Density-matrix bounds for triplet BC⁺ as its bond stretches, (6e, 8o)

The bond length is set to r = 1.3, 1.52, 1.8, 2.2, 2.6, 3 and 3.8 Å. At each point H is the Coulomb Hamiltonian of 6 electrons in the 8 natural orbitals of a ³A₂ CASSCF/cc-pVDZ solution, with 2 inner orbitals (2 a₁) kept full. The orbitals are instead those of ³B₁ at 2.2, 2.6, 3 and 3.8 Å. This finite model is defined by its integrals in double precision, and its lower bounds say nothing about the continuum.

Orbitals at 1.52 Å (C2v labels; main atomic weights):
1 (a₁): σ; C 2s 46%, B 2s 26%
2 (a₁): nonbonding σ; B 2s 35%, C 2s 27%, C 2p 26%
3 (b₁), 4 (b₂): π; C 2p 74%, B 2p 25%
5 (a₁): mixed σ; B 2p 37%, C 2p 33%
6 (b₁), 7 (b₂): π*; B 2p 71%, C 2p 25%
8 (a₁): σ*; B 2p 33%, C 2p 28%, B 2s 18%

E(r) is H's lowest triplet eigenvalue, in millihartree (mEh) from −61.890 hartree. The correlation energy will mean its depth below Φ, the high-spin determinant of these orbitals with most weight in that state. How do the lower bounds hold up along this path, and what do they prove about its shape?

Energy bounds are rounded outwards (lower ones down, upper ones up). The gaps and percentages that follow come from the printed numbers.

⟨H⟩ is linear in the one- and two-electron density matrices (the moments), so its minimum under conditions that every state obeys is a lower bound, here certified in interval arithmetic. The minimizing moments are called the optimum. With annihilators a, occupations n = a†a and their total N, ⟨B†B⟩ ≥ 0 for any linear combination B of monomials aa (D), a†a† (Q) or a†a (G). For aaa (T1) or a†aa (T2), the three-electron terms cancel in ⟨B†B + BB†⟩ ≥ 0. With S_z = S = 1, the sum rules are ⟨X(N↑ − 4)⟩ = ⟨X(N↓ − 2)⟩ = ⟨XS₊⟩ = 0 for X = 1 or a†a.

Full CI gives the trial state Ψ, which is numerically exact, so the gaps below are the lower bounds' own slack.
r | state | natural occupations | weight of Φ | correlation energy | E ≤
1.3 Å | ³A₂ | 1.98 1.51 0.98 0.98 0.48 0.03 0.03 0.01 | 0.69 | 181 | −132.782
1.52 Å | ³A₂ | 1.97 1.61 0.97 0.97 0.36 0.05 0.05 0.02 | 0.74 | 171 | −171.110
1.8 Å | ³A₂ | 1.95 1.71 0.97 0.97 0.25 0.06 0.06 0.03 | 0.78 | 150 | −148.20
2.2 Å | ³B₁ | 1.95 1.84 0.99 0.99 0.06 0.06 0.05 0.05 | 0.88 | 92.2 | −131.590
2.6 Å | ³B₁ | 1.95 1.84 1.00 1.00 0.06 0.06 0.05 0.04 | 0.89 | 80.9 | −121.119
3 Å | ³B₁ | 1.95 1.84 1.00 1.00 0.06 0.06 0.05 0.04 | 0.89 | 77.2 | −114.601
3.8 Å | ³B₁ | 1.96 1.83 1.00 1.00 0.06 0.06 0.05 0.04 | 0.90 | 76.8 | −107.89

Lower bounds, with each gap as a share of the correlation energy:
r | DQ | DQG | DQG+T1 | DQG+T1+T2
1.3 Å | −670 (297%) | −154.4 (12%) | −147.37 (8.1%) | −134.142 (0.75%)
1.52 Å | −846 (395%) | −198.0 (16%) | −189.59 (11%) | −173.100 (1.2%)
1.8 Å | −994 (564%) | −183.8 (24%) | −173.6 (17%) | −151.86 (2.4%)
2.2 Å | −1180 (1137%) | −152.6 (23%) | −146.54 (16%) | −132.692 (1.2%)
2.6 Å | −1300 (1457%) | −136.24 (19%) | −131.32 (13%) | −121.786 (0.82%)
3 Å | −1397 (1661%) | −126.28 (15%) | −122.50 (10%) | −115.039 (0.57%)
3.8 Å | −1558 (1888%) | −121.78 (18%) | −118.43 (14%) | −109.96 (2.7%)
mean seconds | 0.9 | 1.4 | 2.6 | 18

Next is the DQG optimum, uncertified. An eigenvalue is the least value of a condition's mean square over B with coefficients of norm 1 (– if above −10⁻⁵). At 1.52 Å, 1.8 Å, 2.2 Å, 2.6 Å, 3 Å and 3.8 Å another triplet is so close that the optimum may resemble a mixture of states.
r | DQG gap | largest difference from Ψ's occupations | T1 eigenvalue | T2 eigenvalue | gap closed by T1
1.3 Å | 21.618 | 0.035 | −0.012 | −0.023 | 33%
1.52 Å | 26.89 | 0.097 | −0.016 | −0.033 | 31%
1.8 Å | 35.6 | 0.27 | −0.022 | −0.046 | 29%
2.2 Å | 21.01 | 0.10 | −0.026 | −0.040 | 29%
2.6 Å | 15.121 | 0.10 | −0.030 | −0.050 | 33%
3 Å | 11.679 | 0.092 | −0.066 | −0.070 | 32%
3.8 Å | 13.89 | 0.12 | −0.079 | −0.084 | 24%

At 1.52 Å, Ψ has the leading weights |22110000⟩ 0.739, |20112000⟩ 0.127, |21111000⟩ 0.052 (digits are occupations of that point's natural orbitals, in order). The DQG optimum violates T2, for example on orbitals 1 [σ], 2 [nonbonding σ] and 5 [mixed σ]. For B = a†₁↓a₅↑a₂↑ (braces are anticommutators), {B†, B} = (1−n₁↓)n₂↑n₅↑ + n₁↓(1−n₂↑)(1−n₅↑) = n₁↓ − n₁↓n₂↑ − n₁↓n₅↑ + n₂↑n₅↑ has the mean 0.010 in Ψ, but −0.011 in that optimum. Alone, this inequality gives E ≥ −197.7, closing 1.1% of the gap.

That optimum also violates T1, for example on orbitals 1 [σ], 3 [π] and 6 [π*]. For B = a₆↑a₃↑a₁↓, {B†, B} = n₁↓n₃↑n₆↑ + (1−n₁↓)(1−n₃↑)(1−n₆↑) = 1 − n₁↓ − n₃↑ − n₆↑ + n₁↓n₃↑ + n₁↓n₆↑ + n₃↑n₆↑ has the mean 0.006 in Ψ, but −0.010 in that optimum. Alone, this inequality gains next to nothing.

At 1.8 Å, where the DQG gap is largest in mEh, Ψ has the leading weights |22110000⟩ 0.784, |20112000⟩ 0.074, |21111000⟩ 0.029. The DQG optimum violates T2, for example on orbitals 1 [σ], 2 [σ*] and 5 [σ]. For B = a†₁↓a₅↑a₂↑, {B†, B} = (1−n₁↓)n₂↑n₅↑ + n₁↓(1−n₂↑)(1−n₅↑) = n₁↓ − n₁↓n₂↑ − n₁↓n₅↑ + n₂↑n₅↑ has the mean 0.018 in Ψ, but −0.014 in that optimum. Alone, this inequality gains next to nothing.

That optimum also violates T1, for example on orbitals 1 [σ], 3 [π] and 6 [π*]. For B = a₆↑a₃↑a₁↓, {B†, B} = n₁↓n₃↑n₆↑ + (1−n₁↓)(1−n₃↑)(1−n₆↑) = 1 − n₁↓ − n₃↑ − n₆↑ + n₁↓n₃↑ + n₁↓n₆↑ + n₃↑n₆↑ has the mean 0.010 in Ψ, but −0.011 in that optimum. Alone, this inequality gains next to nothing.

At 3.8 Å, Ψ has the leading weights |22110000⟩ 0.896, |20112000⟩ 0.027, |20110200⟩ 0.027. The DQG optimum violates T1, for example on orbitals 3 [C 2pσ] and 4, 8 [C 2pπ]. For B = a₈↑a₄↑a₃↑, {B†, B} = n₃↑n₄↑n₈↑ + (1−n₃↑)(1−n₄↑)(1−n₈↑) = 1 − n₃↑ − n₄↑ − n₈↑ + n₃↑n₄↑ + n₃↑n₈↑ + n₄↑n₈↑ has the mean 0.022 in Ψ, but −0.021 in that optimum. Alone, this inequality, the better of two tried, gives E ≥ −121.32, closing 3.3% of the gap.

One point's lower bound and another's upper bound enclose E(3.8 Å) − E(1.52 Å), which the trial energies put at 63.22.
conditions | at least | at most | width over that
DQG | −121.78 − (−171.110) = 49.33 | −107.89 − (−198.0) = 90.11 | 65%
DQG+T1 | −118.43 − (−171.110) = 52.68 | −107.89 − (−189.59) = 81.7 | 46%
DQG+T1+T2 | −109.96 − (−171.110) = 61.15 | −107.89 − (−173.100) = 65.21 | 6.4%
DQG+T1+T2 proves that 1.52 Å is the lowest of these points in this orbital space, whereas DQG+T1 cannot rule out 1.8 Å.